Bounds on the pair-binding energy of a seven-site cluster with 14 bonds in the attractive Hubbard model

The seven sites have one orbital each, and the 14 bonds are 1–2–…–7, 1–4, 1–5, 1–6, 2–6, 2–7, 3–5, 3–6 and 4–6. The Hamiltonian is H = −t Σ hᵢⱼ + U Σ nᵢ↑nᵢ↓, where hᵢⱼ = Σσ (c†ᵢσ cⱼσ + h.c.) hops along a bond. Here t = 1 and U = −1, so energies are in units of t.

E(N) is the lowest energy of this finite lattice model with N electrons and any spin. We bound Δ = E(8) + E(6) − 2E(7).

Bounds are rounded outwards (lower ones down, upper ones up). Differences and percentages come from the printed numbers.

The one-electron levels are −4.2289, −1.0994, 0, 0.4846, 1, 1.5439 and 2.2998, so seven free electrons leave an open shell, with one in the orbital at 0.4846. Site by site, the frontier orbital is (0.30, 0.56, 0.30, −0.21, −0.21, −0.27, −0.59) at 0.4846.

energy | N = 6 | N = 7 | N = 8 | second difference
free electrons | −10.6566 | −10.1720 | −9.6874 | 0.0000
least interaction energy | −3 | −3 | −4 | −1
best determinant found (upper bounds) | −12.117 | −12.073 | −12.271 | −0.242
Lanczos vector (upper bounds) | −12.210 | −12.136 | −12.342 | −0.280

The Lanczos vectors have spins 0, 1/2 and 0. To prove Δ < 0, a lower bound on E(7) must exceed the mean of its neighbours' upper bounds, −12.276. For each N we minimize ⟨H⟩ over moments for which ⟨A†B⟩ is a positive semidefinite matrix and ⟨A†(Σnᵢ − N)⟩ = 0, averaging over the four permutations of the sites that preserve H, and verify the dual solution in interval arithmetic. For N = 7 every multiplet has a member with total Sᶻ = ½, so that is fixed too. Rung 0 draws A and B from 1, cᵢσ, nᵢ, nᵢ↑nᵢ↓, cᵢ↑cᵢ↓ and the spins Sᵢ, and each later rung adds a family, all together with adjoints, spin-rotated images and i ↔ j.

rung | added | most moments | seconds | E(6) ≥ | E(7) ≥ | E(8) ≥ | Δ ≥ | Δ ≤
0 | – | 165 | 0.2 | −13.657 | −13.173 | −13.688 | −3.073 | 1.794
1 | nᵢ↓cᵢ↑ on the 7 sites | 233 | 0.2 | −12.334 | −12.227 | −12.440 | −0.502 | −0.098
2 | c†ⱼ↓cᵢ↑cᵢ↓ on the 14 bonds | 660 | 0.8 | −12.297 | −12.193 | −12.405 | −0.430 | −0.166
3 | nᵢcⱼ↑ on the 14 bonds | 1193 | 2.7 | −12.229 | −12.150 | −12.350 | −0.307 | −0.252
4 | c†c and cc on all 21 pairs (the D, Q and G conditions) | 1632 | 5.6 | −12.215 | −12.140 | −12.345 | −0.288 | −0.272
5 | c†ₖ↓cᵢ↑cᵢ↓ on the 7 pairs i, k two bonds apart | 1928 | 9.6 | −12.213 | −12.138 | −12.345 | −0.286 | −0.276
6 | nᵢcₖ↑ on the 7 pairs i, k two bonds apart | 2065 | 16 | −12.213 | −12.138 | −12.344 | −0.285 | −0.276
7 | Sᶻᵢcⱼ↑ + S⁻ᵢcⱼ↓ on the 14 bonds | 3037 | 37 | −12.212 | −12.137 | −12.343 | −0.283 | −0.278

Rung 1 is the first to prove Δ < 0, so no chemical potential makes N = 7 the ground state. Moving one electron between two separate copies that hold 7 each lowers their total energy by 0.278 to 0.283. Rung 3 shows that the determinants' −0.242 is too high. The last brackets on the three energies are 0.002, 0.001 and 0.001 wide, which makes that on Δ 0.005 wide, or 1.8% of the trial states' |Δ|.

Rung 6 gives these bounds when it is told less about the sector. With only the mean number fixed, it admits an equal mixture of 6 and 8 electrons, so no list of operators could prove Δ < 0.

rung 6 with | E(6) ≥ | E(7) ≥ | E(8) ≥ | Δ ≥ | Δ ≤
no condition on Sᶻ | −12.213 | −12.154 | −12.344 | −0.285 | −0.244
only ⟨Σnᵢ⟩ = N | −12.213 | −12.284 | −12.344 | −0.285 | 0.016

These are some of the last rung's uncertified moments, with the symmetry-averaged trial states' in brackets.

moment | N = 6 | N = 7 | N = 8
⟨n₁⟩ | 1.331 (1.332) | 1.429 (1.429) | 1.480 (1.480)
⟨n₂⟩ | 0.781 (0.780) | 1.071 (1.071) | 1.450 (1.450)
⟨n₄⟩ | 0.582 (0.582) | 0.632 (0.632) | 0.682 (0.682)
⟨n₆⟩ | 0.508 (0.508) | 0.569 (0.569) | 0.599 (0.599)
⟨n₇⟩ | 0.884 (0.884) | 1.238 (1.238) | 1.628 (1.628)
Σ⟨nᵢ↑nᵢ↓⟩ | 1.661 (1.660) | 2.049 (2.047) | 2.757 (2.756)

Around other electron numbers, rung 6 gives:

N | E(N) ≥ | E(N) ≤ | Δ ≥ | trial Δ | Δ ≤
3 | −9.849 | −9.848 | – | – | –
4 | −11.360 | −11.359 | 1.341 | 1.344 | 1.346
5 | −11.528 | −11.526 | −0.521 | −0.517 | −0.513
6 | −12.213 | −12.210 | 0.754 | 0.758 | 0.764
7 | −12.138 | −12.136 | −0.285 | −0.280 | −0.276
8 | −12.344 | −12.342 | 0.856 | 0.861 | 0.865
9 | −11.690 | −11.687 | −0.510 | −0.506 | −0.500
10 | −11.540 | −11.538 | 0.944 | 0.948 | 0.952
11 | −10.442 | −10.441 | – | – | –